Extinction rate of a population with threshold infection and hopping

Each site of an infinite chain is empty (0) or holds a particle (1). Strings of adjacent sites change as follows:
1 → 0 at rate 1
100 → 110, 001 → 011 and 101 → 111 at rate 0.25 each
10 → 01 and 01 → 10 at rate 0.75 each
Bound the gap α above the empty state: the supremum of the rates at which the mean particle number decays exponentially from every finite start.

Bounds are rounded outwards (lower ones down, upper ones up). Percentages come from the printed bounds.

Let [w] count the occurrences of a pattern w, with * for any site, and let a prime denote the expected rate of change. Empty sites can be eliminated, as in [10] = [1] − [11]. Then
[1]′ = −0.5[1] − 0.5[11] − 0.25[1*1] + 0.25[111]
[11]′ = 0.5[1] − 4[11] + 1.5[1*1]
[1*1]′ = 2[11] − 5[1*1] − 0.5[111] + 2[1**1] − 0.5[1*11] − 0.5[11*1] + 0.5[1111]
[111]′ = 0.5[11] + 0.25[1*1] − 5.25[111] + 0.75[1*11] + 0.75[11*1]

Lower bounds. These equations need not close. It is enough to find a combination F, at least a multiple of the particle number, with F′ ≤ −γF in every finite configuration; then α ≥ γ.
- F = [1] has F′ = −0.5[1] − 0.5[11] − 0.25[1*1] + 0.25[111]. On the configurations 1, 11, 101, 111, 1001, 1011, 1101, 1111, −F′/F is 0.50, 0.75, 0.63, 0.83, 0.50, 0.75, 0.75, 0.88. In general −F′ − 0.5F = 0.5[11] + 0.25[101] ≥ 0, so α ≥ 0.5.
- F = 8[1] − [11] = 7[1] + [01] has F′ = −4.5[1] − 3.5[1*1] + 2[111]. On the configurations 1, 11, 101, 111, 1001, 1011, 1101, 1111, −F′/F is 0.56, 0.60, 0.78, 0.68, 0.56, 0.74, 0.74, 0.72. In general −F′ − 0.56F = 0.02[1] + 0.56[11] + 3.5[101] + 1.5[111] ≥ 0, so α ≥ 0.56.
- F = 10[1] − 2[11] − [1*1] + [111] = 8[1] + [01] + [001] has F′ = −6[1] + 1.5[11] − 0.25[1*1] − 2.25[111] − 2[1**1] + 1.25[1*11] + 1.25[11*1] − 0.5[1111]. On the configurations 1, 11, 101, 111, 1001, 1011, 1101, 1111, −F′/F is 0.60, 0.58, 0.64, 0.67, 0.70, 0.65, 0.65, 0.72. In general −F′ − 0.58F = 0.03[1] + [101] + 2.33[111] + 0.17[0010] + 2[1001] + 0.58[1011] + 0.75[1101] ≥ 0, so α ≥ 0.58.

Upper bounds. Ending the process once its particles span more than 3 sites only speeds the decay. The shapes 1, 11, 101, 111 then have the generator G = [[−1.5,0.5,0,0], [2,−4,1.5,0.5], [2,1.5,−5.75,0.25], [0,2,1,−5]]. The vector f = (43, 50, 35, 33) has −Gf = (39.5, 45, 32, 30) ≤ 0.919f, so α ≤ 0.919. Widths 2, 4, 6, 9, 12 with f optimized give 1.15, 0.788, 0.677, 0.631, 0.6212 (the last in 4 s).

An F with F′ ≥ −γF likewise gives α ≤ γ. Linear programs over the patterns up to each length, verified in integers, give:
length | α ≥ | α ≤ | seconds
1 | 0.500 | 1.00 | 0.2
2 | 0.572 | 0.912 | 0.2
3 | 0.605 | 0.773 | 0.2
4 | 0.6146 | 0.701 | 0.2
5 | 0.6173 | 0.664 | 0.3
6 | 0.6182 | 0.644 | 0.7
8 | 0.6185 | 0.6269 | 11

So 0.6185 ≤ α ≤ 0.6212, a width of 0.43% of the upper bound. Counts of single sites reach 80% of the upper bound.